Temple's bound with a proved gap for a 16-site piece of the square lattice in the Hubbard model

The sites, with one orbital each, lie on a square grid:

 1   2   3
 4   5   6   7   8
     9  10  11  12  13  14
                    15  16

The 21 nearest-neighbour bonds are 1–2–3, 4–5–6–7–8, 9–10–11–12–13–14, 15–16, 1–4, 2–5, 3–6, 5–9, 6–10, 7–11, 8–12, 13–15 and 14–16. The Hamiltonian is H = −t Σ hᵢⱼ + Σ εᵢnᵢ + U Σ nᵢ↑nᵢ↓, where hᵢⱼ = Σσ (c†ᵢσ cⱼσ + h.c.) hops along a bond. Here t = 1 and U = 4, so energies are in units of t. The site energy εᵢ is −1 on site 5, and 0 elsewhere.

With four electrons and total spin 1, this finite lattice model has 7,140 multiplets, with energies E₀ ≤ E₁ ≤ …. We bound E₀ from both sides, using only products of the Hamiltonian with vectors.

Bounds are rounded outwards: lower ones (including Temple's ρ) down, and upper ones (the mean energies) up. Differences and percentages come from the printed numbers.

Temple's inequality says that a state with mean energy m and variance σ² gives E₀ ≥ m − σ²/(ρ − m), provided that m < ρ ≤ E₁. It follows from ⟨(H − E₀)(H − ρ)⟩ ≥ 0. A Ritz value for E₁ is an upper bound, so it can't serve as ρ. But the repulsion is positive, so no level Eⱼ falls as U grows, and at U = 0 all are known. The one-electron levels are −3.1527, −2.4125, −1.9950, −1.3227, −1.0672, −0.6071, −0.5131, 0 (twice), 0.2535, 0.5234, 0.9829, 1.3144, 1.9232, 2.2709 and 2.8021. Listing their occupations from the lowest up, the free triplets begin:

level | occupations | energy
E₀ | 211 | −10.7129
E₁ | 2101 | −10.0406
E₂ | 121 | −9.9727
E₃ | 21001 | −9.7851
E₄ | 2011 | −9.6231
E₅ | 112 | −9.5552

The free E₁ gives ρ = −10.041, but at U = 4 the best trial state has m = −10.1351824, which leaves little room. So start from E₃ ≥ −9.786 and raise U in steps, with the start and the steps planned from the numerical low spectrum up to the final U. Eⱼ ≥ x means that at most j levels lie below x, so finding i of them in a window under x leaves at most j − i below the window, there and at all larger U. Residuals verify each value to 10⁻⁴ (0.02 s in all, without the planning).

U | known | eigenvalues found below that | conclusion
0.95 | E₃ ≥ −9.786 | −9.7896, −9.8245 | E₁ ≥ −9.825

So ρ = −9.825 is valid at U = 4, whereas such a chain from E₂ is estimated to end near −9.98. The trial states are Lanczos vectors grown from the free ground triplet, which has Σ⟨nᵢ↑nᵢ↓⟩ = 0.0026 + 0.0162 + 0.0030 + 0.0066 + 0.1398 + 0.0346 + 0.0116 + 0.0015 + 0.0055 + 0.0118 + 0.0093 + 0.0025 + 0.0007 + 2×0.0001 + 0.00003 ≈ 0.2459, and so m ≈ −10.7129 + 4×0.2459. The tridiagonal matrix begins with −9.73, −1.43, −2.71, −3.01, −2.50 on its diagonal and 1.72, 2.78, 3.09, 3.10 beside it. Lehmann's bound is Temple's for the vector of the same Krylov space that makes it highest. Widths are shares of the 0.406 that m gains in all.

Lanczos steps | m ≥ E₀ | σ² | ρ − m | Temple | width | Lehmann | width
0 | −9.729 | 2.97 | −0.096 | no bound | – | no bound | –
1 | −10.072 | 0.295 | 0.247 | −11.27 | 295% | −11.17 | 270%
2 | −10.117 | 0.0643 | 0.292 | −10.34 | 55% | −10.30 | 45%
3 | −10.128 | 0.0191 | 0.303 | −10.192 | 16% | −10.175 | 12%
4 | −10.132 | 0.00843 | 0.307 | −10.160 | 6.9% | −10.149 | 4.2%
6 | −10.1344 | 0.002352 | 0.3094 | −10.1421 | 1.9% | −10.1380 | 0.89%
8 | −10.13501 | 0.000596 | 0.31001 | −10.1370 | 0.49% | −10.13584 | 0.20%
10 | −10.13514 | 0.000153 | 0.31014 | −10.13564 | 0.12% | −10.13536 | 0.054%
12 | −10.135175 | 0.000031 | 0.310175 | −10.13528 | 0.026% | −10.135224 | 0.012%
15 | −10.1351824 | 0.0000040 | 0.3101824 | −10.135196 | 0.0033% | −10.135189 | 0.0016%

Taking E₀ ≈ −10.1351824, after two steps the upper bound is off by 0.018 and Temple's by 0.20. The inequality allows the admixed states to sit at ρ, 0.310 above E₀, while their typical excitation energy σ²/(m − E₀) is 0.0643/0.018 ≈ 3.6. The numerical E₁ ≈ −9.502 in place of ρ would narrow Temple's last bracket by a factor of 2.04. Temple's last bound is −10.135196, and Lehmann's best gives −10.135189 ≤ E₀ ≤ −10.1351824. This triplet is nondegenerate, with the next at least 0.3101824 higher.